Ground-state bootstrap of three planar rotors with nematic coupling

The angles φⱼ have period 2π, and nⱼ = −i ∂/∂φⱼ has no cut-off. H = n₁² + 0.5n₂² + 0.5n₃² + V, with
  V = −cos 2φ₂ − 3 cos(2φ₁ − 2φ₃) − 3 cos(2φ₁ − 2φ₂).
Bound the ground energy E₀ on both sides.

Bounds are rounded outwards (lower ones down, upper ones up). Gaps and growth factors come from the printed numbers.

The ground state is invariant under φ₃ → φ₃ + π, φ₂ → φ₂ + π, φ₁ → φ₁ + π and (φ₁, φ₂, φ₃) → (−φ₁, −φ₂, −φ₃). For an angle θ, write i[H, θ] = 2κm with [θ, m] = i, and V′ = i[m, V]. The stationarity of m sin tθ is the recursion 2κt⟨m cos tθ m⟩ = ⟨V′ sin tθ⟩ − ½κt³⟨cos tθ⟩. For instance, at t = 1:
  θ = 2φ₁ − 2φ₃: κ = 6, m = (2n₁ − n₃)/6, V′ = 3 sin(2φ₁ − 2φ₃) + 2 sin(2φ₁ − 2φ₂)
    ⟨m cos θ m⟩ = (3 − 6⟨cos(2φ₁ − 2φ₃)⟩ + 2⟨cos(2φ₂ − 2φ₃)⟩ − 3⟨cos(4φ₁ − 4φ₃)⟩ − 2⟨cos(4φ₁ − 2φ₂ − 2φ₃)⟩)/24
  θ = 2φ₁ − 2φ₂: κ = 6, m = (2n₁ − n₂)/6, V′ = (−sin 2φ₂ + 6 sin(2φ₁ − 2φ₃) + 9 sin(2φ₁ − 2φ₂))/3
    ⟨m cos θ m⟩ = (9 + ⟨cos 2φ₁⟩ − 18⟨cos(2φ₁ − 2φ₂)⟩ + 6⟨cos(2φ₂ − 2φ₃)⟩ − ⟨cos(2φ₁ − 4φ₂)⟩ − 6⟨cos(4φ₁ − 2φ₂ − 2φ₃)⟩ − 9⟨cos(4φ₁ − 4φ₂)⟩)/72
  θ = 2φ₂: κ = 2, m = 0.5n₂, V′ = sin 2φ₂ − 3 sin(2φ₁ − 2φ₂)
    ⟨m cos θ m⟩ = 0.125 + 0.375⟨cos 2φ₁⟩ − 0.25⟨cos 2φ₂⟩ − 0.125⟨cos 4φ₂⟩ − 0.375⟨cos(2φ₁ − 4φ₂)⟩

For a real periodic F, H is the local energy ε = (H exp F)/exp F plus a positive form in the operators ∂ⱼ − ∂ⱼF. Take
  F = 0.3 cos 2φ₂ + 0.3 cos(2φ₁ − 2φ₃) + 0.3 cos(2φ₁ − 2φ₂)
  ∂₁F = −0.6 sin(2φ₁ − 2φ₃) − 0.6 sin(2φ₁ − 2φ₂)
  ∂₂F = −0.6 sin 2φ₂ + 0.6 sin(2φ₁ − 2φ₂)
  ∂₃F = 0.6 sin(2φ₁ − 2φ₃)
  ε = −0.63 − 0.18 cos 2φ₁ − 0.4 cos 2φ₂ − 1.2 cos(2φ₁ − 2φ₃) − 1.2 cos(2φ₁ − 2φ₂) + 0.09 cos 4φ₂ − 0.36 cos(2φ₂ − 2φ₃) + 0.18 cos(2φ₁ − 4φ₂) + 0.27 cos(4φ₁ − 4φ₃) + 0.36 cos(4φ₁ − 2φ₂ − 2φ₃) + 0.27 cos(4φ₁ − 4φ₂)
A sum of squares proves ε ≥ −3.2, so E₀ ≥ −3.2. With more harmonics,
  F = 0.26 cos 2φ₂ + 0.41 cos(2φ₁ − 2φ₃) + 0.39 cos(2φ₁ − 2φ₂) + 0.11 cos(2φ₂ − 2φ₃) − 0.02 cos(4φ₁ − 4φ₃) − 0.01 cos(4φ₁ − 2φ₂ − 2φ₃) − 0.02 cos(4φ₁ − 4φ₂)
  ε = −1.063 − 0.2028 cos 2φ₁ − 0.48 cos 2φ₂ − 0.0572 cos 2φ₃ − 0.4884 cos(2φ₁ − 2φ₃) − 0.6156 cos(2φ₁ − 2φ₂) + 0.0676 cos 4φ₂ − 0.2076 cos(2φ₂ − 2φ₃) + 0.0052 cos(4φ₁ − 2φ₃) + 0.0208 cos(4φ₁ − 2φ₂) + 0.2028 cos(2φ₁ − 4φ₂) + 0.0572 cos(4φ₂ − 2φ₃) + 0.0243 cos(4φ₁ − 4φ₃) + 0.4572 cos(4φ₁ − 2φ₂ − 2φ₃) − 0.0237 cos(4φ₁ − 4φ₂) + 0.1526 cos(2φ₁ + 2φ₂ − 4φ₃) + 0.1514 cos(2φ₁ − 4φ₂ + 2φ₃) + 0.0178 cos(4φ₂ − 4φ₃) − 0.0052 cos(4φ₁ − 4φ₂ − 2φ₃) − 0.0208 cos(4φ₁ − 6φ₂) − 0.0984 cos(6φ₁ − 6φ₃) − 0.1034 cos(6φ₁ − 2φ₂ − 4φ₃) − 0.1046 cos(6φ₁ − 4φ₂ − 2φ₃) − 0.0936 cos(6φ₁ − 6φ₂) − 0.0088 cos(4φ₁ + 2φ₂ − 6φ₃) − 0.0088 cos(4φ₁ − 6φ₂ + 2φ₃) + 0.0048 cos(8φ₁ − 8φ₃) + 0.004 cos(8φ₁ − 2φ₂ − 6φ₃) + 0.0074 cos(8φ₁ − 4φ₂ − 4φ₃) + 0.004 cos(8φ₁ − 6φ₂ − 2φ₃) + 0.0048 cos(8φ₁ − 8φ₂)
Now ε ≥ −2.41, so E₀ ≥ −2.41.

At level L, an operator O combines products of up to L of V's exponentials, and of up to L − 1 with one nⱼ. Every state has ⟨O†O⟩ ≥ 0, and the ground state is stationary and has ⟨O†[H, O]⟩ ≥ 0 too. The least and greatest ⟨H⟩ that they allow bound E₀, by exactly checked semidefinite duals. The gap is from the lower bound to the best trial energy, relative to the energy gained from V, −E₀ ≈ 1.71.

L | operators | lower, from ⟨O†O⟩ alone | lower | upper | gap | seconds
1 | 10 | −2.61 | −2.22 | none | 0.30 | 0.08
2 | 46 | −1.83 | −1.757 | 5.94 | 0.025 | 2

Trial states give E₀ ≤ −1.02 (a product state) and E₀ ≤ −1.714 (all |nⱼ| ≤ 9). With constraints left out at level 2:

restriction | lower | distance from the best trial energy grows by
no exponential multiplies an nⱼ | −1.86 | ×3.4
only multiples of one term's angle | −1.799 | ×2.0
no product of two exponentials | −1.87 | ×3.6
no new operator uses 2φ₁ − 2φ₃ | −1.94 | ×5.3
no new operator uses 2φ₂ | −1.84 | ×2.9

The constraints bound other means too. The last two columns are uncertified.

mean of | certified at level 2, with ⟨H⟩ ≤ the trial energy | an optimum of ⟨O†O⟩ ≥ 0 at level 1 | product state
cos(2φ₁ − 2φ₂) | [0.42, 0.54] | 0.56 | 0.41
cos(2φ₁ − 2φ₃) | [0.42, 0.53] | 0.56 | 0.35
cos 2φ₂ | [0.40, 0.59] | 0.59 | 0.69
n₁² | [0.71, 1.04] | 0.67 | 0.89
n₁n₂ | [−0.49, −0.29] | −0.27 | 0 within 10⁻⁴
n₃² | [0.46, 0.87] | 0.58 | 0.84

The harmonic approximation min V + ½Σω, with min V ≈ −7 and ω ≈ 1.16, 3.77, 7.77, gives −0.65, which is provably too high.